Quantum bond vibrations in an acyclic C₁₃H₁₅⁻ skeleton

In a Su–Schrieffer–Heeger model without Coulomb terms, 14 π electrons in all, each of spin ½, move on 13 carbon atoms, bonded along 1–2–3–4–5–6–7–8–9–10–11, 3–13, 5–12. The one-electron matrix h has −t on each of the 12 bonds, and each t is the coordinate of its own untruncated oscillator, with the potential (t − 1)²/κ and the quantum ω. In units of an unstrained bond's hopping, κ = 0.8 and ω = 0.1. Enclose the ground energy E, counted from the free oscillators' zero-point energy.

Bounds are rounded outwards (lower ones down, upper ones up), and both terms of a bond's energy are rounded so as to lower it. The tables' gaps come from the printed numbers.

At t = 1, det(x + h) = x(x¹² − 12x¹⁰ + 53x⁸ − 106x⁶ + 95x⁴ − 33x² + 3). The occupied Hückel levels are −2.100, −1.816, −1.561, −1.100, −0.713, −0.371, 0, which give −15.322. A Lewis structure that doubles 1–2, 3–13, 5–12, 6–7, 8–9, 10–11, at t = 1.8, gives E ≤ −6·2.8 = −16.8.

At any geometry the electrons' energy is at least −tr|X| + μ, with X = h − μ, and tr|X| ≤ tr(A + XA⁻¹X)/2 for every matrix A > 0. That is quadratic in the t's, so H lies above a set of softened harmonic oscillators. For μ = 0 and a diagonal A, each atom adds −A/2. A bond gains −ct², with c the mean of 1/A on its two atoms, and its ground energy is −c/(1 − κc) + (ω/2)(√(1 − κc) − 1).
A = 2.2, as in McClelland's bound, gives E ≥ −13·1.1 − 12(0.7143 + 0.0102) = −22.994. Better, take A = 1.7 on the four atoms with one bond, 2.2 on the seven atoms with two bonds and 2.7 on the two atoms with three bonds:
two bonds of type 1–2: c = 195/374, 1 − κc = 109/187, energy −0.8945 − 0.0119
two bonds of type 1–3: c = 220/459, 1 − κc = 283/459, energy −0.7774 − 0.0108
four bonds of type 2–2: c = 5/11, 1 − κc = 7/11, energy −0.7143 − 0.0102
four bonds of type 2–3: c = 245/594, 1 − κc = 199/297, energy −0.6156 − 0.0091
So E ≥ −(4·1.7 + 7·2.2 + 2·2.7)/2 − 2·0.9064 − 2·0.7882 − 4·0.7245 − 4·0.6247 = −22.586.

From above, relaxing the bonds to t = 1 + κp, with p the bond order, moves the levels to −3.05, −2.72, −2.35, −1.75, −1.30, −0.81, 0, at an elastic cost of 4.378. From the unrounded levels, that determinant gives E ≤ −19.604, and mixing in states with one phonon and one electron–hole pair gives E ≤ −19.643 (20 ms). The unrounded levels' HOMO–LUMO gap goes from 0.371 to 0.808. The tables give upper minus lower bound relative to the upper bound's gain over Hückel, here 4.321. The choice A = |X|, with μ at the Fermi level, makes the inequality exact at one geometry. At the relaxed one its diagonal is 1.67, 2.06, 2.39, 1.66, 2.40, 1.90, 2.00, 1.97, 1.93, 2.10, 1.60, 1.34, 1.36. The first two rows are worked above, and the last bound is a separate certificate with a full matrix A.
A | E ≥ | gap
a number | −22.994 | 78%
by number of bonds | −22.586 | 68%
|X| with every t ≈ 1.51 | no bound: the oscillators are unstable | undefined
|X| at the relaxed geometry | no bound: the oscillators are unstable | undefined
optimized (40 ms) | −19.844 | 4.7%

The optimized A leaves frequencies of 0.32, 0.38, 0.44, 0.52, 0.59, 0.65, 0.66, 0.74, 0.76, 0.80, 0.81, 0.82 times ω. Against the determinant it loses 0.240, 5.6% of that in the potential's minimum and 94.4% in zero-point energy, while the phonon admixture gains 0.039. Uncertified:
bonds | Hückel p | relaxed t | mean t in the lower bound
1–2 | 0.92 | 1.76 | 1.75
2–3 | 0.39 | 1.25 | 1.25
3–4 | 0.55 | 1.43 | 1.42
3–13 | 0.72 | 1.61 | 1.61
4–5 | 0.53 | 1.42 | 1.41
5–6 | 0.43 | 1.28 | 1.29
5–12 | 0.70 | 1.61 | 1.59
6–7 | 0.78 | 1.69 | 1.66
7–8 | 0.52 | 1.32 | 1.35
8–9 | 0.77 | 1.68 | 1.65
9–10 | 0.49 | 1.30 | 1.32
10–11 | 0.86 | 1.74 | 1.72

one change | range of relaxed t | E ≥, relaxed A | E ≥, optimized A | E ≤ | gap
ω = 0.03 | as above | unstable | −19.680 | −19.616 | 1.5%
ω = 0.3 | as above | unstable | −20.267 | −19.712 | 13%
ω = 0.5 | as above | unstable | −20.654 | −19.771 | 20%
ω = 1 | as above | unstable | −21.533 | −19.889 | 36%
κ = 0.1 | 1.04 to 1.09 | −15.887 | −15.886 | −15.853 | 6.2%
κ = 0.2 | 1.07 to 1.19 | −16.451 | −16.450 | −16.387 | 5.9%
κ = 0.3 | 1.11 to 1.28 | −17.016 | −17.013 | −16.923 | 5.6%
κ = 1.2 | 1.34 to 2.15 | unstable | −22.140 | −21.862 | 4.3%
κ = 1.5 | 1.39 to 2.45 | unstable | −23.888 | −23.547 | 4.1%